One electron on the bare nuclei of C₂H₅N (SMILES C=CN)

The 8 nuclei of C₂H₅N are fixed by this idealized Z-matrix, in bohr and degrees:
C1
C2 C1 2.5
N3 C2 2.6 C1 126
H4 C1 2.05 C2 122 N3 0
H5 C1 2.05 C2 121 N3 180
H6 C2 2.05 C1 120 H4 180
H7 N3 1.9 C2 114 C1 −20
H8 N3 1.9 C2 114 C1 −150
One nonrelativistic electron in ℝ³ has H = −½Δ − Σ Zᵢ/rᵢ in atomic units. We enclose the deepest levels of this ion, C₂H₅N²³⁺.

Bounds are rounded outwards (lower ones down, upper ones up). Percentages come from the printed numbers.

Near a nucleus Z, the other 7 attract by Φ + U₁ + U₂ + …, where the multipole Uₗ has the angular mean square (Mₗrˡ)²/(2l+1), so M₁ is the field. Its 1s level should be near e = −Z²/2 − Φ. Distances are shown rounded, but all sums use them unrounded.
C1: Φ = 6/2.5 + 7/4.54 + 2×1/2.05 + 1/3.95 + 1/4.89 + 1/6.05 ≈ 5.539, so e ≈ −23.539. The fields, 0.96 from C2, 0.34 from N3, 0.24 from H4, 0.24 from H5 and 3 more, combine to M₁ = 1.13; M₂ = 0.464 and M₃ = 0.224.
C2: Φ = 6/2.5 + 7/2.6 + 1/3.99 + 1/3.97 + 1/2.05 + 2×1/3.79 ≈ 6.610, so e ≈ −24.610. The fields, 1.0 from N3, 0.96 from C1, 0.24 from H6, 0.069 from H7 and 3 more, combine to M₁ = 0.783; M₂ = 0.578 and M₃ = 0.292.
N3: Φ = 6/4.54 + 6/2.6 + 1/5.13 + 1/6.38 + 1/3.91 + 2×1/1.9 ≈ 5.288, so e ≈ −29.788. The fields, 0.89 from C2, 0.29 from C1, 0.28 from H7, 0.28 from H8 and 3 more, combine to M₁ = 1.06; M₂ = 0.372 and M₃ = 0.233.

Cutting space into disjoint balls and their exterior, with Neumann conditions, lowers every level. For a nucleus alone in a ball of radius d, the slopes of hydrogen's regular s and p solutions at Zd give floors, in units of Z²: N (d = 0.8) has its first two levels above −0.503×49 and −0.181×49; C (d = 0.9) has its first two levels above −0.504×36 and −0.183×36; H (d = 0.6) has no level under −2.557. In C2's ball the others attract by at most Σ Z/(distance − 0.9) ≈ 6/1.6 + 7/1.7 + 1/3.09 + 1/3.07 + 1/1.15 + 2×1/2.89, which rounds up to 10.1. The exterior's potential is harmonic, so it is lowest on some ball's surface. For each ball, here are that attraction, the floors under its first two levels, and the floor under the potential on its surface.
ball | others | first | second | surface
C1 | 8.2 | −26.4 | −14.8 | −14.9
C2 | 10.1 | −28.3 | −16.7 | −16.8
N3 | 7.5 | −32.2 | −16.4 | −16.3
H7 (the worst H) | 9.7 | −12.3 | – | −11.4
So at most 3 levels lie under ρ = −16.8, set by C2's surface, and the ground energy is at least −32.2, against −288 for the united atom.

With that count, Temple's lower bound lies about σ²/(−16.8 − e) under the energy of a trial function with variance σ². A plain 1s has σ² ≈ M₁²/Z² + 9M₂²/2Z⁴ + 45M₃²/Z⁶. The factor 1 + Σ Uₗ(1/(lZ²) + r/((l+1)Z)), over l ≤ L, cancels those multipoles and gains about 9M₁²/4Z⁴ + 15M₂²/2Z⁶ + 525M₃²/8Z⁸.
C1: σ² ≈ 1.13²/36 + 0.464²/288 + 0.224²/1037 ≈ 0.036, and with every remainder bounded it is at most 0.037, costing 0.037/6.74 = 0.0055. Polarizing gains 0.0022 + 3.5×10⁻⁵ + 2.0×10⁻⁶, and leaves σ² ≤ 0.0012, 0.00014, 6.8×10⁻⁵ for L = 1, 2, 3.
C2: σ² ≈ 0.783²/36 + 0.578²/288 + 0.292²/1037 ≈ 0.018, and with every remainder bounded it is at most 0.019, costing 0.019/7.81 = 0.0024. Polarizing gains 0.0011 + 5.4×10⁻⁵ + 3.3×10⁻⁶, and leaves σ² ≤ 0.0014, 0.00014, 2.4×10⁻⁵ for L = 1, 2, 3.
N3: σ² ≈ 1.06²/49 + 0.372²/534 + 0.233²/2614 ≈ 0.023, and with every remainder bounded it is at most 0.024, costing 0.024/13.0 = 0.0018. Polarizing gains 0.0011 + 8.8×10⁻⁶ + 6.2×10⁻⁷, and leaves σ² ≤ 0.00036, 4.0×10⁻⁵, 1.4×10⁻⁵ for L = 1, 2, 3.

Lehmann's method treats the 3 functions together: if (H−λ)(H−ρ) is negative on the span of m of them, m levels lie between λ and ρ. Terms between sites are bounded by Cauchy–Schwarz. This and Ritz's upper bounds take 0.3 s of interval arithmetic. The table has each level's enclosure without polarization, its widths before rounding as L grows, and the best enclosure.
level | near | L=0 | widths at L=1, 2, 3 | best | width/Φ
1 | N3 | [−29.7898, −29.7879] | 3×10⁻⁵, 3×10⁻⁶, 1×10⁻⁶ | [−29.7890502, −29.7890491] | 2×10⁻⁵%
2 | C2 | [−24.6128, −24.6104] | 0.0002, 2×10⁻⁵, 4×10⁻⁶ | [−24.611528, −24.611522] | 9×10⁻⁵%
3 | C1 | [−23.5444, −23.5388] | 0.0002, 2×10⁻⁵, 1×10⁻⁵ | [−23.54120, −23.54118] | 0.0004%

The C levels spread over at least 1.07, from C2 up to C1. To more digits C1's e is in [−23.5388956, −23.5388955], so level 3 lies between 0.00228 and 0.00231 below it. The balls' −32.2 was 8.1% too low.